Bounds on ground-state correlations in the t–J model on the checkerboard lattice at n = 7/8

Spin-½ electrons move on an infinite two-dimensional lattice with sites A and B in each cell, and the operators c are projected so that no site is doubly occupied. Each cell's bonds, with the far end's cell offset in brackets, are of two types:
  α (sides): A–B, A–B(1,0), B–A(0,1), A–B(1,−1), with t = −1, J = 2
  β (diagonals): A–A(1,0), B–B(0,1), with t = −0.5, J = 0.5
Each site has six bonds.

  H = Σ_bonds [−t T_ij + J(S_i·S_j − (1/4) n_i n_j)],

with T_ij = Σ_σ (c†_iσ c_jσ + h.c.), n_i = n_i↑ + n_i↓ and S_i the spin at i. There are n = 7/8 electrons per site, or 7/4 per cell, and e is the ground-state energy per site. What can be proved about ⟨n(A00) n(A10)⟩ and ⟨T(A00,B10)⟩ and about other local means, in any ground state averaged over the translations and point symmetries of H? Sites are named by position, so B10 is site B of cell (1,0).

Bounds and proved ranges are rounded outwards (lower ends down, upper ends up), and a tiny safety margin can shift even round values. Percentages come from the printed numbers.

Averaging also over spin rotations changes none of the means bounded here. The state's expectation values (moments) have the given density, and obey four more kinds of constraint. Minimizing and maximizing a mean over all symmetric moments that do so is a semidefinite program, whose dual certifies the range.

Positivity: ⟨O†O⟩ ≥ 0 for every O on one bond, and for all linear combinations of the following. Operators are taken from windows: those of radius 0 to 3, counted in bonds, around the sites A01 B10 A11 B11 hold 4, 16, 36 and 64 sites. The largest supplies c_i. That of radius 0 supplies S_i; n_i; c†_i c_j; c_i c_j; ñ_i c_j; S_i c_j; S_i S_j; c†_i c_j c_k; ñ_i ñ_j c_k. Here a pair i, j is a bond; a triple i, j, k is any three connected sites; ñ_i = n_i − 2/3. Adjoints and all spin components are included. Positivity is also imposed for all O on the sites A01 B10 A11 B11. These involve 534 moments and give e ≥ −2.670.

Energy: a ground state lies below every trial state. Uncorrelated sites, filled at random, have energy −441/512. A Fermi sea with one fixed spin direction on each site (hardly any net spin) gives e ≤ −1.653. Separate strips holding 5/6 of the bonds, in matrix-product states of bond dimension 120, give e ≤ −2.042. So the moments' energy is held below −2.042.

Stationarity: ⟨[H, O]⟩ = 0 for every number-conserving O. A search among O of low degree gave two independent equations with no new moments.

Stability: the state is a ground state of H − μN for some chemical potential μ, so ⟨O†[H − μN, O]⟩ ≥ 0. This is imposed for linear combinations of one-site operators from the window of radius 0. Since μ is unknown, they have to conserve N. For Hermitian O it is the sum rule ⟨[O, [H, O]]⟩ ≥ 0:
  O = n(A00) gives −4⟨T(A00,B00)⟩ − ⟨T(A00,A10)⟩ ≥ 0;
  O = Sᶻ(A00) gives −⟨T(A00,B00)⟩ − (16/3)⟨S(A00)·S(B00)⟩ − 0.25⟨T(A00,A10)⟩ − (2/3)⟨S(A00)·S(A10)⟩ ≥ 0.

The table has the proved ranges as constraints are added, and then as some are weakened again.
constraints | ⟨n(A00) n(A10)⟩ | ⟨T(A00,B10)⟩ | seconds
single bonds and energy | 0.749 to 0.876 | −0.251 to 0.251 | <0.1
positivity and energy | 0.749 to 0.876 | −0.245 to 0.156 | 3
+ stationarity | 0.749 to 0.876 | −0.245 to 0.156 | 3
+ stability | 0.749 to 0.876 | −0.245 to 0.021 | 3
all four, with the mean-field ceiling −1.653 | 0.749 to 0.876 | −0.250 to 0.021 | 3
no energy ceiling | 0.749 to 0.876 | −0.251 to 0.021 | 3
no energy ceiling and no stability | 0.749 to 0.876 | −0.251 to 0.251 | 3
For ⟨n(A00) n(A10)⟩, none of these changes makes a difference. For ⟨T(A00,B10)⟩, stationarity leaves the range as it is, and stability then narrows it by 34%. The ceiling adds little. Without it stability cuts 46% of the range.

With all constraints, the proved ranges are these, beside uncertified values.
mean | bonds apart | proved range | best trial state | mean field
⟨T(A00,B10)⟩ | 1 | −0.245 to 0.021 | −0.120 | 0.000
⟨T(A00,A10)⟩ | 1 | −0.251 to 0.251 | −0.092 | −0.244
⟨S(A00)·S(B10)⟩ | 1 | −0.438 to −0.156 | −0.234 | −0.191
⟨S(A00)·S(A10)⟩ | 1 | −0.282 to 0.219 | 0.081 | 0.188
⟨n(A00) n(A10)⟩ | 1 | 0.749 to 0.876 | 0.759 | 0.751

The sign of the spin correlation is antiferromagnetic for ⟨S(A00)·S(B10)⟩, and left open for ⟨S(A00)·S(A10)⟩. The ranges exclude none of the mean-field values. The energy itself is known to 53% of the 1.181 gained over the uncorrelated sites: −2.670 ≤ e ≤ −2.042.